The spin of four strongly repelling electrons on a six-site cluster with 14 bonds

The six sites have one orbital each, and the 14 bonds are 1–2–3–4–5–6, 1–3, 1–5, 1–6, 2–4, 2–5, 2–6, 3–5, 3–6 and 4–6. The Hamiltonian is H = −t Σ hᵢⱼ + U Σ nᵢ↑nᵢ↓, where hᵢⱼ = Σσ (c†ᵢσ cⱼσ + h.c.) hops along a bond. Here t = −1, so energies are in units of |t|.

This finite Hubbard model holds four electrons, and E(S) is its lowest energy with total spin S. Which spin does the ground state have at large U, and from which U on can that be proved?

Each U that suffices for the proof is rounded up, and any U up to which a trial state wins is rounded down. Ratios come from the printed numbers.

The one-electron levels are −1.70156, −1 (three times), 0 and 4.70156. The fully polarized state fills the lowest four, for an energy of −4.7016 at any U. Let T be the hopping, P project on states with no doubly occupied site, and Q = 1 − P. At U = ∞ only PTP is left.

S | multiplets in P | in Q | lowest of T | lowest of PTP
0 | 30 | 75 | −5.4031 | −4.3669
1 | 45 | 60 | −5.4031 | −4.4495
2 | 15 | 0 | −4.7016 | −4.7016

The quintet wins at U = ∞, and since that state feels no repulsion, its energy E* ≈ −4.7016 is an upper bound at every U. For another spin, let γ be the height of PTP above E*, and κ the depth of T below E*, so that Q(H − E*)Q ≥ U − κ. With B = QTP, the Schur complement shows that this spin lies above E* once U > κ + ‖B(PTP − E*)⁻¹B†‖, and more crudely once U > κ + ‖B‖²/γ. For S = 0 the crude value is about 0.7015 + 24.00/0.3347. Keeping all of QHQ gives the exact U at which the spin passes E*. Each value is rounded up and verified (0.03 s in all), and covers every larger U.

S | κ | γ | ‖B‖² | U that suffices: crude | with the resolvent | with all of QHQ
0 | 0.7015 | 0.3347 | 24.00 | 72.5 | 8.94 | 5.2
1 | 0.7015 | 0.2521 | 20.00 | 80.1 | 8.92 | 5.2

So the ground state is a quintet for every U ≥ 5.2. The crude test asks for 15 times that, and the resolvent for 1.72 times. A trial state with S = 0 beats E* at U = 5.19 and below. Uncertified values of E(S) − E*, for the spins that depend on U, are:

U | S = 0 | S = 1
0.5 | −0.529 | −0.517
1 | −0.406 | −0.379
2 | −0.242 | −0.208
5 | −0.009 | −0.007
10 | 0.131 | 0.099
20 | 0.223 | 0.168

Other electron numbers N < 6 go the same way.

N | E* | other S | κ | γ | ‖B‖² | U with the resolvent | with all of QHQ
2 | −2.7016 (S = 1) | 0 | 0.7015 | 0.1400 | 18.93 | 9.19 | 5.79
3 | −3.7016 (S = 3/2) | 1/2 | 0.7015 | 0.0558 | 21.00 | 9.19 | 5.62
5 | −4.7016 (S = 5/2) | 1/2 | 1.7015 | 1.4655 | 23.00 | 8.47 | 4.18
5 | the same | 3/2 | 1.7015 | 0.5090 | 17.00 | 13.7 | 9.88